Free energy of the spin-1 Ising antiferromagnet in a field on the cubic net of linked octahedra

The infinite cubic net of linked octahedra has sites A to F in each cell (x,y,z). The bonds are A–B, A–C, A–D, A–E, A–F(0,0,−1), B–C, B–D, B–E(0,−1,0), B–F, C–D(−1,0,0), C–E, C–F, D–E, D–F, E–F and their translates, where a bare letter means cell 0. Each site has a spin σ = +1, 0 or −1. The Boltzmann weight has a factor (2/3)^(σᵢσⱼ) for each bond and 4^σᵢ for each site. Z sums these weights on a box of N sites with free boundaries. Bound p = lim (ln Z)/N, which is −βf per site.

Bounds are rounded outwards (lower ones down, upper ones up). Gaps and percentages come from the printed numbers.

Give the states +, 0, − independent probabilities (20/37, 11/37, 6/37) on every site. By Gibbs–Bogoliubov, p is at least any state's entropy plus its mean log weight, here 0.98816 + 0.35793 ln(2/3) + (14/37) ln 4, so p ≥ 1.3675.

Order the sites by z, then y, then x, then letter, and write the weight as a product of one factor W per site, which depends on that site and on a few earlier ones, its shield. Summing over the last site turns its W into a number R(shield), and so on backwards, so each site multiplies Z by between min R and max R. Moving a positive factor from some sites in one W to their translates in another leaves p unchanged, and can make R more even. Each site is numbered 0, and its shield 1, 2, … is the first k of its list, but always includes those before the semicolon, with which it interacts.
A: F(0,0,−1); D(−1,0,0), E(0,−1,0), F(0,1,−1), F(1,0,−1)
B: A, E(0,−1,0); D(−1,0,0), E(1,−1,0), F(1,0,−1)
C: B, A, D(−1,0,0); F(0,1,−1), E(1,−1,0)
D: B, A; C, E(1,−1,0), F(1,0,−1)
E: D, C, A; B, F(0,1,−1)
F: E, D, C, B; F(−1,0,0)

With nothing moved, only the sites that interact with site 0 matter.
A: W = (2/3)^(σ₀σ₁) · 4^σ₀, so R(+) = 8/3 + 1 + 3/8 = 97/24, R(0) = 4 + 1 + 1/4 = 21/4, R(−) = 6 + 1 + 1/6 = 43/6.
B: W = (2/3)^(σ₀σ₁ + σ₀σ₂) · 4^σ₀, so R(++) = 16/9 + 1 + 9/16 = 481/144, R(+0) = R(0+) = 8/3 + 1 + 3/8 = 97/24, R(+−) = R(00) = R(−+) = 4 + 1 + 1/4 = 21/4, R(0−) = R(−0) = 6 + 1 + 1/6 = 43/6, R(−−) = 9 + 1 + 1/9 = 91/9.
C: W = (2/3)^(σ₀σ₁ + σ₀σ₂ + σ₀σ₃) · 4^σ₀. The 27 sums run from R(+++) = 32/27 + 1 + 27/32 = 2617/864 to R(−−−) = 27/2 + 1 + 2/27 = 787/54.
D: W = (2/3)^(σ₀σ₁ + σ₀σ₂) · 4^σ₀, so R(++) = 16/9 + 1 + 9/16 = 481/144, R(+0) = R(0+) = 8/3 + 1 + 3/8 = 97/24, R(+−) = R(00) = R(−+) = 4 + 1 + 1/4 = 21/4, R(0−) = R(−0) = 6 + 1 + 1/6 = 43/6, R(−−) = 9 + 1 + 1/9 = 91/9.
E: W = (2/3)^(σ₀σ₁ + σ₀σ₂ + σ₀σ₃) · 4^σ₀. The 27 sums run from R(+++) = 32/27 + 1 + 27/32 = 2617/864 to R(−−−) = 27/2 + 1 + 2/27 = 787/54.
F: W = (2/3)^(σ₀σ₁ + σ₀σ₂ + σ₀σ₃ + σ₀σ₄) · 4^σ₀. The 81 sums run from R(+++0) = 1.185 + 1 + 0.844 = 3.029 to R(−−−−) = 20.25 + 1 + 0.05 = 21.30.
Hence, rounding outwards, 97/24 × 481/144 × 2617/864 × 481/144 × 2617/864 × 3.028 ≤ e^(6p) ≤ 43/6 × 91/9 × 787/54 × 91/9 × 787/54 × 21.30, and 1.188 ≤ p ≤ 2.503.

At k = 1, move factors from 2 of C to 0 of A; 1 of C to 0 of B; 2 of D to 0 of A; 1 of D to 0 of B; 3 of E to 0 of A; 2 of E to 0 of C; 1 of E to 0 of D; 4 of F to 0 of B; 3 of F to 0 of C and 2 of F to 0 of D.
A: W = (2/3)^(σ₀σ₁) · 4^σ₀ · (4/5)^σ₀ · (5/6)^σ₀ · (3/4)^σ₀, so R(+) = 4/3 + 1 + 3/4 = 37/12, R(0) = 2 + 1 + 1/2 = 7/2, R(−) = 3 + 1 + 1/3 = 13/3.
B: W = (2/3)^(σ₀σ₁ + σ₀σ₂) · 4^σ₀ · (3/4)^(2σ₀) · (5/6)^σ₀, so R(++) = 0.833 + 1 + 1.200 = 3.033, R(+0) = R(0+) = 1.250 + 1 + 0.800 = 3.050, R(+−) = R(00) = R(−+) = 1.875 + 1 + 0.533 = 3.408, R(0−) = R(−0) = 2.8125 + 1 + 0.3556 ≈ 4.168, R(−−) = 4.219 + 1 + 0.237 = 5.456.
C: W = (2/3)^(σ₀σ₁ + σ₀σ₂ + σ₀σ₃) · 4^σ₀ · (5/4)^σ₂ · (4/3)^(−2σ₀ + σ₁). The 27 sums run from R(−0+) = 1.688 + 0.750 + 0.333 = 2.771 to R(+++) = 1.111 + 1.667 + 2.500 = 5.278.
D: W = (2/3)^(σ₀σ₁ + σ₀σ₂) · 4^σ₀ · (6/5)^(σ₁ + σ₂) · (3/4)^(2σ₀), so R(++) = 3×1.440 = 4.320, R(+0) = R(0+) = 1.800 + 1.200 + 0.800 = 3.800, R(+−) = R(00) = R(−+) = 2.250 + 1 + 0.444 = 3.694, R(0−) = R(−0) = 2.813 + 0.833 + 0.247 = 3.893, R(−−) = 3.516 + 0.694 + 0.137 = 4.347.
E: W = (2/3)^(σ₀σ₁ + σ₀σ₂ + σ₀σ₃) · 4^σ₀ · (4/3)^(σ₁ + σ₂ + σ₃). The 27 sums run from R(+0−) = 4 + 1 + 1/4 = 21/4 to R(+++) = 2048/729 + 64/27 + 2 = 5234/729.
F: W = (2/3)^(σ₀σ₁ + σ₀σ₂ + σ₀σ₃ + σ₀σ₄) · 4^σ₀ · (4/3)^(σ₂ + σ₃ + σ₄). The 81 sums run from R(++−−) = 3.000 + 0.750 + 0.188 = 3.938 to R(−−−−) = 8.543 + 0.422 + 0.021 = 8.986.
Hence, rounding outwards, 37/12 × 3.033 × 2.770 × 3.694 × 21/4 × 3.937 ≤ e^(6p) ≤ 13/3 × 5.456 × 5.278 × 4.348 × 5234/729 × 8.986, and 1.264 ≤ p ≤ 1.744.

Next, arbitrary moved factors are optimized for each side separately, the lower one by a local search. The upper bound is then the Markov entropy decomposition, which replaces the entropy per site by that of a site given its shield. Gaps are relative to Δ = p − 1.0986, the gain over uniformly random states, which is 0.325 at the midpoint of the best bounds.
k | shield states | p ≥ | p ≤ | gap/Δ | time
1 | 156 | 1.394 | 1.455 | 19% | 0.4 s
2 | 162 | 1.396 | 1.454 | 18% | 0.4 s
3 | 216 | 1.412 | 1.433 | 6.5% | 0.3 s
4 | 486 | 1.4211 | 1.4250 | 1.2% | 0.8 s
5 | 1,458 | 1.4226 | 1.4240 | 0.43% | 3 s

The Bethe approximation, 1.4343, lies 3.2% of Δ above the best upper bound. At k = 4, the upper bound is 2.503 with nothing moved, 1.5446 with one-site factors, 1.4279 with pairs, 1.4251 with triples and 1.4250 with four-site factors, as with all factors.

The local distribution that attains the k = 5 upper bound has, uncertified, ⟨σᵢσⱼ⟩ = 0.014 and ⟨σᵢ⟩ = 0.354, against 0.143 and 0.378 in the product state. With the weight 4^(σᵢ) changed to w^(σᵢ), the bounds on p are these.
w | product state ≥ | k = 4 ≥ | k = 4 ≤
5/3 | 1.135 | 1.2061 | 1.2129
5/2 | 1.216 | 1.2812 | 1.2869
3 | 1.268 | 1.3288 | 1.3340
4 | 1.367 | 1.4211 | 1.4250
5 | 1.459 | 1.5070 | 1.5101
6 | 1.543 | 1.5864 | 1.5889
10 | 1.823 | 1.8518 | 1.8530